Weighted clusters for the SU(3) Heisenberg model on a six-coordinated hexagonal net, J = (1, 0.8, 0.5)

SU(3) spins, each with three colours, sit on an infinite six-coordinated hexagonal net. Its 3D cell has six sites (A1 to A6), and A6(0,0,1) is A6 shifted by (0,0,1) cells. Each cell's 18 bonds form three symmetry classes:
class 1, J₁ = 1: A1–A6, A1–A6(0,0,1), A2–A4, A2–A4(0,0,1), A3–A5, A3–A5(0,0,1) (making chains)
class 2, J₂ = 0.8: A1–A3, A1–A4(0,0,1), A2–A5(0,−1,1), A2–A6(−1,−1,0), A3–A4, A5–A6(−1,0,0) (making chains)
class 3, J₃ = 0.5: A1–A2, A1–A5(1,0,1), A2–A3(0,−1,0), A3–A6, A4–A5, A4–A6(−1,−1,0) (making chains)
H = Σ J Pᵢⱼ counts each bond once. Pᵢⱼ swaps two sites' colours. Bound the ground-state energy per site, e.

Bounds are rounded outwards (lower ones down, upper ones up). Unless stated otherwise, gaps and percentages come from the printed numbers.

Let p₁, p₂, p₃ be the means of ⟨P⟩ over each class. Then e = p₁ + 0.8 p₂ + 0.5 p₃. The contents of Young diagrams with at most three rows show 2p₁ + 2p₃ ≥ −2 on a four-arm star (A1, A2, A6, A6(0,0,1), A5(1,0,1)), 2p₁ + 2p₂ ≥ −2 on a four-arm star (A1, A3, A6, A4(0,0,1), A6(0,0,1)) and 2p₁ + 2p₂ + 2p₃ ≥ −2 on a six-arm star (A1, A2, A3, A6, A4(0,0,1), A6(0,0,1), A5(1,0,1)). Multiplying by 0.1, 0.25 and 0.15 and summing gives e ≥ −1.0000.

Any state bounds e from above. These repeat a unit along the given cell vectors, perhaps with commuting or disjoint gates on top, so that interval arithmetic can evaluate them on the infinite lattice.
optimized unit | repeated by | e ≤
18 unentangled spins | (2,1,0) (1,2,0) (0,0,1) | 10⁻⁶
one 10-site and one 8-site cluster | (1,0,0) (0,1,0) (0,0,3) | −0.3302
one 10-site and one 8-site cluster joined by four 3-site and three 2-site gates | (1,0,0) (0,1,0) (0,0,3) | −0.3926

For Anderson's cluster bound, spread one cell's total couplings, 6 for p₁, 4.8 for p₂ and 3 for p₃, over the matching terms in a cluster, to make an operator W. Averaged over its symmetry copies, ⟨W⟩ = 6e in the ground state, so e ≥ λ/6 for its lowest eigenvalue λ. The weights can be tuned, and other terms added with weights that cancel over equivalent places, since neither changes that average. These are five of 38 clusters tried with tuned weights, each the best trade-off of bound and simplicity in its size range, except IV, picked as a weaker contrast:
I, A1 with four of its six neighbours: A1, A3, A6, A6(0,0,1), A5(1,0,1)
II, A1 with its six neighbours: A1, A3, A6, A4(0,0,1), A2, A6(0,0,1), A5(1,0,1)
III, A1 with its six neighbours and two further sites: A1, A3, A6, A4(0,0,1), A2, A6(0,0,1), A5(1,0,1), A5(0,0,1), A2(1,1,0)
IV, a pentagon with four of its 14 neighbours: A1, A2, A4, A1(0,0,−1), A6, A3, A5(1,0,0), A2(0,0,−1), A4(0,0,1)
V, a square with seven of its twelve neighbours: A1, A2, A4, A3, A4(0,0,1), A6, A1(0,0,−1), A5(0,0,1), A6(−1,−1,0), A5, A2(0,0,−1)

The table has certified lower bounds on e, with the number of free weights in brackets. The gap is from a row's best bound to the best trial state's energy, relative to 1.1593, that state's depth below the infinite-temperature energy 23/30.
cluster | sites | bonds by class | equal weights | tuned weights | added pair terms | added three-site terms | gap | seconds
I | 5 | 2+2+2 | −1.5024 | −1.1934 (3) | none free | −1.1894 (4) | 69% | 0.2
II | 7 | 3+3+3 | −1.3046 | −0.8558 (6) | −0.8550 (8) | −0.8540 (10) | 40% | 0.4
III | 9 | 4+5+4 | −1.2756 | −0.8529 (10) | −0.8437 (19) | −0.8234 (38) | 37% | 4
IV | 9 | 5+5+4 | −1.2523 | −1.0567 (11) | −0.9881 (18) | −0.9494 (35) | 48% | 2
V | 11 | 7+5+6 | −1.0115 | −0.8238 (15) | −0.7935 (35) | not run | 35% | 18
On V, tuned weights close 30% of the gap from −1.0115 and added pair terms 4.9%. The 7 sites of II beat the 9 of IV by 0.0954.

Number the sites of V from 1 to 11. Each row's terms share its weight evenly.
for | terms | equal weight | mean in a ground state of that W | tuned weight
p₁ | 1–6 | 6/7 | −0.679 | 0.07
p₁ | 2–3 | 6/7 | −0.028 | 2.4
p₁ | 2–5 | 6/7 | −0.580 | 0.38
p₁ | 3–11 | 6/7 | −0.760 | 2.19
p₁ | 4–8 | 6/7 | −0.552 | 0.54
p₁ | 4–10 | 6/7 | −0.812 | 0.34
p₁ | 6–7 | 6/7 | −0.314 | 0.08
p₂ | 1–4 | 0.96 | −0.227 | 0.37
p₂ | 1–5 | 0.96 | −0.647 | 0.06
p₂ | 2–9 | 0.96 | −0.766 | 0.26
p₂ | 3–4 | 0.96 | −0.048 | 2.32
p₂ | 3–7 | 0.96 | −0.693 | 1.79
p₃ | 1–2 | 0.5 | −0.068 | 0.08
p₃ | 3–9 | 0.5 | 0.025 | 1.3
p₃ | 3–10 | 0.5 | 0.024 | 1.37
p₃ | 4–6 | 0.5 | −0.120 | 0.22
p₃ | 5–8 | 0.5 | −0.254 | 0.04
p₃ | 7–11 | 0.5 | −0.787 | −0.01
Equal weights let p₁ be −0.812 on 4–10 but −0.028 on the equivalent 2–3. Tuning gives these two terms the weights 0.34 and 2.4, and both means become −0.506 in a mixture of the tuned W's lowest states. For the Young diagrams [5,3,3], [6,3,2], [4,4,3], [5,4,2], [7,2,2], W's lowest levels are −4.9440, −4.9404, −4.9185, −4.8679, −4.8668, and no other sector goes below the least of them. With these rounded weights, interval Cholesky factorization proves W ≥ −4.9440, so e ≥ −0.8240. The table's −0.8238 comes from a separate certificate, with the weights tuned to seven decimals.

That optimum still tells apart operators that the lattice makes equivalent. Added terms equalize the sets (a), (b) and (c) in turn, each the best of up to four tried, using eight of the 20 further free weights.
set | added terms | mean just before its turn | weight
(a) | P on 2–6 | 0.339 | −0.059
(a) | P on 2–8 | −0.092 | −0.071
(a) | P on 6–10 | 0.624 | 0.065
(a) | P on 10–11 | 0.818 | 0.065
(b) | P on 1–7 | −0.016 | −0.168
(b) | P on 2–11 | 0.023 | −0.143
(b) | P on 3–5 | 0.404 | 0.309
(b) | P on 8–10 | 0.187 | 0.002
(c) | P on 2–7 | 0.270 | −0.18
(c) | P on 3–8 | 0.538 | 0.091
(c) | P on 5–9 | 0.741 | 0.089
The 18 earlier weights are now 0.209, 2.287, 0.158, 1.981, 0.622, 0.491, 0.252, 0.501, 0.109, 0.123, 2.297, 1.77, 0.211, 1.187, 1.239, 0.316, 0.068, −0.021. With this rounding, W ≥ −4.7927, so e ≥ −0.7988, a gain of 0.0252. With unrounded weights, the three steps bring 44.4%, 30.4% and 25.2% of the gain. The table's −0.7935 comes from a separate certificate, with all 35 free weights tuned to seven decimals.

The best lower bound is the table's entry for V with added pair terms, whose certificate isn't printed. So −0.7935 ≤ e ≤ −0.3926, which is 0.3926 to 0.7935 below the unentangled state's 0.
uncertified mean | optimum of cluster V | best trial state | difference × coefficient in e
p₁ | −0.4574 | −0.4674 | −0.0100
p₂ | −0.3119 | −0.0259 | 0.2288
p₃ | −0.1731 | 0.1910 | 0.1821
The last column adds up to 0.4009, which is cluster V's gap.

Retuning cluster III, without added terms, at other values of J₃ gives these bounds, beside its uncertified means:
J₃ | e ≥ | p₁ | p₂ | p₃
−0.1 | −0.9780 | −0.74 | −0.24 | 0.51
0.1 | −0.9002 | −0.73 | −0.25 | 0.29
0.3 | −0.8601 | −0.68 | −0.27 | 0.12
0.7 | −0.8758 | −0.56 | −0.24 | −0.18
0.9 | −0.9220 | −0.50 | −0.21 | −0.28
1.3 | −1.1133 | −0.23 | −0.13 | −0.60
Used as a trial state at another J₃, the original ground state has energy e + (p₃)(J₃ − 0.5), which can't be below that row's bound. Since e ≤ −0.3926, J₃ = 1.3 gives p₃ ≥ (−1.1133 + 0.3926)/0.8 ≥ −0.901 and J₃ = −0.1 gives p₃ ≤ (−0.9780 + 0.3926)/(−0.6) ≤ 0.976.